Lower bounds from smaller clusters, for charges (−1, +3, −1, −1, −1) of masses (3, 1.5, 1, 1, 1) in a plane

Five point charges move in a continuous plane, with H = Σ pᵢ²/2mᵢ + Σᵢ<ⱼ qᵢqⱼ/rᵢⱼ and ħ = 1. Particles 1 to 5 have charges −1, +3, −1, −1, −1 and masses 3, 1.5, 1, 1, 1. E is the bottom of the spectrum, at zero total momentum. No exclusion principle is imposed, as if identical particles were bosons or all had different internal states. Labels such as 12 name groups of particles. Bound E by splitting H.

Bounds are rounded outwards (lower ones down, upper ones up). Gaps, and percentages of them, come from the printed numbers.

If H is split into pieces, E is at least the sum of their ground energies. An attraction −g/r with kinetic energy νk²/2, where the momentum k is conjugate to the separation, has the ground energy −2g²/ν. An isolated pair has ν = 1/mᵢ + 1/mⱼ:
attracting pairs | g | ν | energy alone
12 | 3 | 1 | −18
23, 24, 25 | 3 | 5/3 | −10.8

Drop the repulsions (13, 14, 15, 34, 35, 45) and divide each particle's kinetic energy equally among its attractions. Rounded down, the pairs get ν₁₂ = 0.5; ν₂₃ = ν₂₄ = ν₂₅ = 7/6, so E ≥ −2[9/0.5 + 3 × 9/(7/6)] ≥ −82.286. Better, particle 2 gives all to 12. Then ν₁₂ = ν₂₃ = ν₂₄ = ν₂₅ = 1, and E ≥ −2[4 × 9/1] = −72.000.

At zero total momentum p₁ can be eliminated, and any combination Σcₙpₙ with cⱼ − cᵢ = 1 (and c₁ = 0) is conjugate to the separation of i and j. A semidefinite program picks
k₁₂ = p₂ + 0.591p₃ + 0.591p₄ + 0.591p₅, ν₁₂ = 0.892
k₂₃ = −0.157p₂ + 0.843p₃ + 0.009p₄ + 0.009p₅, ν₂₃ = 1.436
k₂₄ = −0.157p₂ + 0.009p₃ + 0.843p₄ + 0.009p₅, ν₂₄ = 1.436
k₂₅ = −0.157p₂ + 0.009p₃ + 0.009p₄ + 0.843p₅, ν₂₅ = 1.436
To three decimals, Σνk² is 0.998p₂² + 1.332p₃² + 1.332p₄² + 1.332p₅² + 0.666p₂·p₃ + 0.666p₂·p₄ + 0.666p₂·p₅ + 0.667p₃·p₄ + 0.667p₃·p₅ + 0.667p₄·p₅, and twice the kinetic energy is p₂² + 1.333p₃² + 1.333p₄² + 1.333p₅² + 0.667p₂·p₃ + 0.667p₂·p₄ + 0.667p₂·p₅ + 0.667p₃·p₄ + 0.667p₃·p₅ + 0.667p₄·p₅. Unrounded, the latter minus the former is positive semidefinite. So E ≥ −2[9/0.892 + 3 × 9/1.436] ≥ −57.784.

A triple can also keep part of a repulsion. Each takes a positive part of the kinetic form, which fixes its three ν (rounded here, with their shares of the isolated values; the rest of each is spent in triples that lack that pair). Its energy is at least inf (hφ)/φ for its Hamiltonian h and any φ > 0 (Barta). Here log φ is a polynomial of 255 terms in compactified distances, and Bernstein expansions verify the infimum. With optimized shares:
123 (and likewise 124, 125): potential −1/r₁₂ − 1.23/r₂₃ + 1/r₁₃, with ν₁₂ = 0.3259 (33%), ν₂₃ = 0.6064 (36%), ν₁₃ = 0.2951 (22%). Its pair 12 alone would have −6.137, and the triple is above −7.0083.
234 (and likewise 235, 245): potential −0.885/r₂₃ − 0.885/r₂₄ + 1/r₃₄, with ν₂₃ = 0.4845 (29%), ν₂₄ = 0.4845 (29%), ν₃₄ = 0.4116 (21%). Its pair 23 alone would have −3.233, and the triple is above −3.4446.
So E ≥ −3 × 7.0083 − 3 × 3.4446 ≥ −31.359.

From above, 300 correlated Gaussians give E ≤ −29.002, in ball arithmetic. Relative to that energy:
pieces | E ≥ | gap | seconds
pairs, equal shares | −82.286 | 184% | –
pairs, tuned shares | −72.000 | 148% | –
pairs, mixed momenta | −57.784 | 99% | 0.02
triples | −31.359 | 8.1% | 85
Thus −31.359 ≤ E ≤ −29.002, from the row for triples. Triples close 92% of the gap that pairs leave.

The rest is uncertified. The triples' own trial energies add up to −31.040, so up to about 14% of their gap comes from bounding them, and the rest from the splitting. With the repulsions dropped, the best triples would give about −56.8. In the Gaussian state the repulsion is 11.0 (13, 14, 15) and 6.90 (34, 35, 45), or 62% of the pairs' gap of 28.782. Each triple's mean in that state exceeds its bound. The last column is the loss, relative to |E|, of the best splitting without that triple and its copies.
triple | mean | excess, over all copies | loss without it
123 (×3) | −6.5931 | 1.2456 | 46%
234 (×3) | −3.0746 | 1.1100 | 29%

The relaxations' optimal ⟨1/r⟩, beside the Gaussian state's:
pairs | coupling | pairs' optimum | triples' optimum | Gaussians
12 | −3 | 13.5 | 11 | 11.4
13, 14, 15 | +1 | dropped | 3.3 | 3.67
23, 24, 25 | −3 | 8.36 | 4.9 | 4.64
34, 35, 45 | +1 | dropped | 1.8 | 2.30